Second-order bounds on the dipole moment μ_z of IF

IF has a bond of 1.92 Å, with z pointing from I to F. Ĥ is the Coulomb Hamiltonian of 10 electrons (24 more are frozen) in 8 orbitals: 3π⁴ 7σ² 4π⁴ of Hartree–Fock (RHF) in def2-TZVP (whose core potential replaces a further 28 electrons, not counted in the labels), and the span of their 3 most occupied MP2 natural virtuals. Its rounded integrals define a finite-basis problem, not the continuum one. Energies are in Eh, with totals counted from E(RHF) = −396.098 Eh. The Fock levels are 3π −0.662, 7σ −0.629, 4π −0.404, 8σ 0.262 and 5π 1.027. Percentages are uncertified weights of vectors in excitations i → a of the RHF determinant (only the largest are listed).

ψ is the lowest of 326 ¹A₁ states (in C₂v), and A is the dipole moment μ_z, Σqz over all charges q, about the centre of nuclear charge (in D). Operators are projected on these states. Enclose ⟨A⟩ in ψ with a width quadratic in the error of the trial states φ: the normalized Møller–Plesset wavefunctions through a given order. A sharp floor under the second level may be used. Bounds are rounded outwards. Widths are taken from the printed bounds; other table entries, intermediate steps and diagnostics use unrounded values.

As exceptions, shares of the width and ratios quoted in the text come from the printed numbers. The bound s on the sine of φ's angle to ψ is rounded up.

The one-electron matrix of A has the rounded eigenvalues −7.9 (×2), −6.75, −5.75 (×2), 0.7, 2.06 (×2), and the frozen electrons add 30.71. Filling the unrounded ones from either end with 5 pairs gives A₋ = −37.4 ≤ A ≤ A₊ = 17.4. The second ¹A₁ level (88% 7σ → 8σ), rounded down, is β = 0.556. A verified Cholesky factorization of Ĥ − β plus a rank-one term proves that only ψ lies below it (this step needs the whole matrix, and is not timed below). Let E and a be the means in φ, r = (Ĥ − E)φ, σ = ‖r‖ and f = (A − a)φ. By Temple and Eckart, the sine of φ's angle to ψ is at most s = σ/√(σ² + (β − E)²).

For x ⊥ φ, subtracting [Ĥ, |x⟩⟨φ| − |φ⟩⟨x|] from A leaves ⟨A⟩ unchanged since ψ is an eigenstate (the hypervirial theorem). In φ, the mean becomes a′ = a − 2⟨r, x⟩ and the spread ρ = ‖f − Kx‖, where K is Ĥ − E projected off φ. Splitting ψ along and across φ then puts ⟨A⟩ between a′ ∓ 2sρ + s²(A∓ − a′ ∓ 2σ‖x‖), and solving Kx ≈ f removes the term linear in s.

Order 3 has E = −0.0872 and σ = 0.02426, so s = 0.02426/√(0.02426² + 0.6432²) ≈ 0.0377. It has a = −2.2870, ‖f‖ = 5.504 and ⟨r, f⟩ = −0.0110. On f, K has mean 1.0148 and root mean square 1.0915, so the best multiple is x = (1.0148/1.0915²) f = 0.852 f, with ρ = 5.504×√(1 − (1.0148/1.0915)²) ≈ 2.03. With x minimizing ρ among m vectors f, Kf, …:
m | ms | ρ | ‖x‖ | a′ | 2sρ | lower | upper
0 | – | 5.50 | 0 | −2.2870 | 0.415 | −2.76 | −1.84
1 | 1 | 2.03 | 4.69 | −2.2682 | 0.153 | −2.48 | −2.08
2 | 5 | 1.27 | 5.50 | −2.2591 | 0.0960 | −2.41 | −2.13
4 | 9 | 0.452 | 6.31 | −2.2634 | 0.0341 | −2.35 | −2.20
8 | 14 | 0.0190 | 6.51 | −2.2610 | 0.00144 | −2.313 | −2.231
16 | 20 | 9.12×10⁻⁵ | 6.51 | −2.2610 | 6.88×10⁻⁶ | −2.312 | −2.232

At m = 8 the bounds are −2.2610 − 0.00144 − 0.00142×(35.14 + 0.32) and −2.2610 + 0.00144 + 0.00142×(19.66 + 0.32). The two terms in ρ are then 3.5% of the width, against 90% at m = 0. The last x is 79% 7σ → 8σ and 13% 4π → 5π, and its largest contributions to a′ − a are 0.052 (7σ → 8σ), −0.015 (3π → 5π) and 0.011 (4π → 5π).

Diagonalization gives −2.26070, from which these errors are counted. Each row uses the first m within 15% of its best width, and the last column divides its width by 0.165, the distance from RHF's −2.426 to the uncertified true −2.261 (A₋ or A₊ marks a bound no better than that):
φ | dimension | σ | s | error of a | of the last a′ | width at m = 0 | m used | lower | upper | relative width
RHF | 1 | 0.487 | 0.659 | −0.16 | −0.084 | 41 | 2 | −23 | 12 | 210
order 1 | 43 | 0.165 | 0.251 | −0.028 | −0.012 | 9.1 | 8 | −4.7 | −0.8 | 24
order 2 | 249 | 0.0607 | 0.0941 | 0.066 | −0.0022 | 2.7 | 8 | −2.59 | −2.07 | 3.2
order 3 | 326 | 0.0243 | 0.0377 | −0.026 | −0.00029 | 0.92 | 8 | −2.313 | −2.231 | 0.50
order 4 | 326 | 0.00993 | 0.0155 | 0.0070 | −5.4×10⁻⁵ | 0.37 | 8 | −2.270 | −2.255 | 0.091
order 6 | 326 | 0.00141 | 0.00219 | 0.00084 | −9.7×10⁻⁷ | 0.050 | 16 | −2.26087 | −2.26060 | 0.0016

From order 1 to order 6, s falls 110-fold, the plain width 180-fold and the corrected one 14000-fold. The RHF value, −2.425528, is first excluded by order 3, and order 6 proves that correlation in this space raises ⟨A⟩ by 0.16465 to 0.16493 D. ⟨A⟩ is negative, as order 1 is the first to prove, so that the F end is the negative one. Of the uncertified shift, 0.165, changes of occupation (chiefly 3π −0.030, 7σ −0.035, 4π −0.007, 8σ +0.037 and 5π +0.035) supply 0.107. The other 0.058 is off-diagonal, A_pq times the density matrix, with its largest terms from 7σ–8σ (2×3.50×0.00857 ≈ 0.060), 4π–5π (4×1.88×(−0.00655) ≈ −0.049) and 3π–4π (4×1.77×0.00559 ≈ 0.040).

Changing I–F from 1.92 Å, with new orbitals, order 6 gives:
I–F | RHF | range | s | m | ρ | a′ | lower | upper
1.70 Å | −1.17 | [−31.4, 18.5] | 0.00052 | 16 | 3.7×10⁻⁵ | −1.114101 | −1.114110 | −1.114095
2.20 Å | −3.78 | [−45.4, 16.4] | 0.0089 | 8 | 0.014 | −3.3133 | −3.3169 | −3.3115
2.60 Å | −5.4 | [−57.1, 15.4] | 0.047 | 8 | 0.062 | −3.94 | −4.07 | −3.88
3.10 Å | −7.07 | [−71.5, 15.5] | 0.41 | 4 | 1.1 | −3 | −16 | 2

So ⟨A⟩ falls at each step up to 2.60 Å.